Boundary terms in a cluster bound for the infinite-U Hubbard model on a chain with four-rings and five sites per cell at n = 3/5

Spin-½ electrons move on an infinite one-dimensional lattice with sites A, B, C, D and E in each cell, and the operators c are projected so that no site is doubly occupied. Each cell's bonds, with the far end's cell offset in brackets, are of four types:
  α: A–B
  β: B–C, B–D
  γ: C–E, D–E
  δ: B–E(1)
Coordination numbers are 1 for A, 4 for B, 2 for C and D, and 3 for E.

  H = −Σ_bonds t T_ij,

with T_ij = Σ_σ (c†_iσ c_jσ + h.c.) and n_i = n_i↑ + n_i↓. Here t = 1. There are n = 3/5 electrons per site, or 3 per cell, and e is the ground-state energy per site.

Take the cluster A0 B0 C0 D0 E0 C1 E1, with sites numbered 1 to 7 in that order. Sites are named by position, so B1 is site B of cell 1. Which equalities between the means of equivalent operators raise its lower bound on e most, once the weights of H's own terms are optimized?

Bounds are rounded outwards (lower ones down, upper ones up). Gaps and percentages come from the printed numbers.

Averaging a ground state over the lattice's symmetries keeps its energy and gives equivalent terms equal means. The equivalent sites are C ~ D. So if a cluster operator h has the same total coefficient, for each type of term, as one cell of H − μ Σ n_i, then 5e − 3μ = ⟨h⟩, which is at least the lowest level λ of h over all sectors of particle number and Sᶻ. Each bound has its own best μ, and a cluster's means refer to a mixture of the lowest states of h with the right density. The cluster has the bonds α 12, β 23 24, γ 35 45 67, δ 27. Equal weights give
  h = −(T_12 + T_23 + T_24 + T_27) − (2/3)(T_35 + T_45 + T_67) − μ[(n_1 + n_2) + (2/3)(n_3 + n_4 + n_6) + 0.5(n_5 + n_7)],
and e ≥ −0.70977 at μ ≈ 0.87. The largest sector has 210 states. Some of the means that should agree are (uncertified)
  T_35 0.692, T_45 0.692, T_67 0.854;
  n_3 0.568, n_4 0.568, n_6 0.587.
The optimized weights, at μ = 0.32, round to
  h = −T_12 − 2(T_23 + T_24)/2 − 2(T_35 + T_45)/2 − T_27 − 0.32 n_1 − 0.32 n_2 − 0.64(n_3 + n_4)/2 − 0.35 n_5 + 0.03 n_7.
With 0, 1, 2, … electrons the lowest levels are about 0.00, −2.59, −4.12, −4.443, −4.445, −4.445, −3.59, −1.60. The proved minimum gives e ≥ [−4.44524 + 0.32 × 3]/5 ≥ −0.69705. A separate certificate, not shown, has less rounded coefficients, and its own minimum over all particle numbers gives −0.69684.

Upper bounds come from trial states. Uncorrelated sites, filled at random, have energy 0. A Fermi sea with one fixed spin direction on each site (a net spin of 0.30 per site) gives e ≤ −0.59928. Matrix-product states of bond dimension 16, 40 and 100 give e ≤ −0.66840, −0.66848 and −0.66849. A gap is the distance from a lower bound to −0.66849, relative to the energy 0.66849 gained over the uncorrelated sites.

If operators F and G are equivalent in the lattice, a multiple of F − G may be added to h, and the best one forces ⟨F⟩ = ⟨G⟩. We write S_i for the spin at i and S_ij = ½ c†_i σ c_j + h.c. (σ being the Pauli matrices). For the type of operator whose means disagree most, among simple ones on up to three orbitals, imposing just the most violated relation gives
  S_6·S_7 − S_3·S_5, with mean 0.111: e ≥ −0.69444.
Each step below makes such trials and keeps the best, reoptimizing all coefficients. An arrow is a translation, and ~ another symmetry.
step | F | G | their sites | ⟨F⟩, ⟨G⟩ before | both after | lower bound | its rise as a share of the starting gap
1 | S_6·S_7 | S_3·S_5 | C1 E1 → C0 E0 | −0.018, −0.129 | −0.128 | −0.69444 | 8.5%
2 | T_13 | T_14 | A0 C0 ~ A0 D0 | −0.013, −0.065 | −0.043 | −0.69432 | 0.4%
3 | T_37 | T_47 | C0 E1 ~ D0 E1 | 0.072, 0.042 | 0.053 | −0.69425 | 0.2%
4 | n_6 n_7 | n_4 n_5 | C1 E1 ~ D0 E0 | 0.211, 0.203 | 0.208 | −0.69384 | 1.4%
5 | S_4·S_37 | S_3·S_47 | D0 C0 E1 ~ C0 D0 E1 | −0.022, −0.025 | −0.023 | −0.69383 | 0.04%
6 | S_1·S_45 | S_1·S_35 | A0 D0 E0 ~ A0 C0 E0 | 0.021, 0.017 | 0.018 | −0.69383 | 0%

Optimizing the weights of H's terms imposes 6 relations and gives −0.69684. Whole families add to that:
family | more relations | lower bound | share of that gap closed
+ S_i·S_j | 5 | −0.69422 | 9.2%
+ the families on up to two orbitals together | 12 | −0.69378 | 11%
+ the families on up to three orbitals together | 84 | −0.69378 | 11%
The single family's largest mismatch at the optimized weights is S_6·S_7 −0.018 against S_3·S_5 −0.129.
The families T_ij, n_i n_j, n_k T_ij, S_k·S_ij, n_k n_i n_j and n_k S_i·S_j, with 79 relations in all, gain next to nothing alone and have no row. The last row took <0.1 s from a warm start, and the six chosen relations reach 98% of its gain over their starting point.

The gap 0.02529 of the best bound splits among the terms of H by the difference of their uncertified means:
term | coefficient per site | mean in the bound | in the best trial state | part of the gap
T_ij on α bonds | −0.2 | 0.537 | 0.566 | −0.006
T_ij on β bonds | −0.4 | 0.525 | 0.552 | −0.011
T_ij on γ bonds | −0.4 | 0.683 | 0.664 | 0.008
T_ij on δ bonds | −0.2 | 0.515 | 0.345 | 0.034

Result: −0.69378 ≤ e ≤ −0.66849, a gap of 3.8%. The lower bound comes from adding the families on up to two orbitals together, by a separate certificate that is not shown. The best mean-field energy found, −0.59928, is too high by 0.06921 to 0.09450.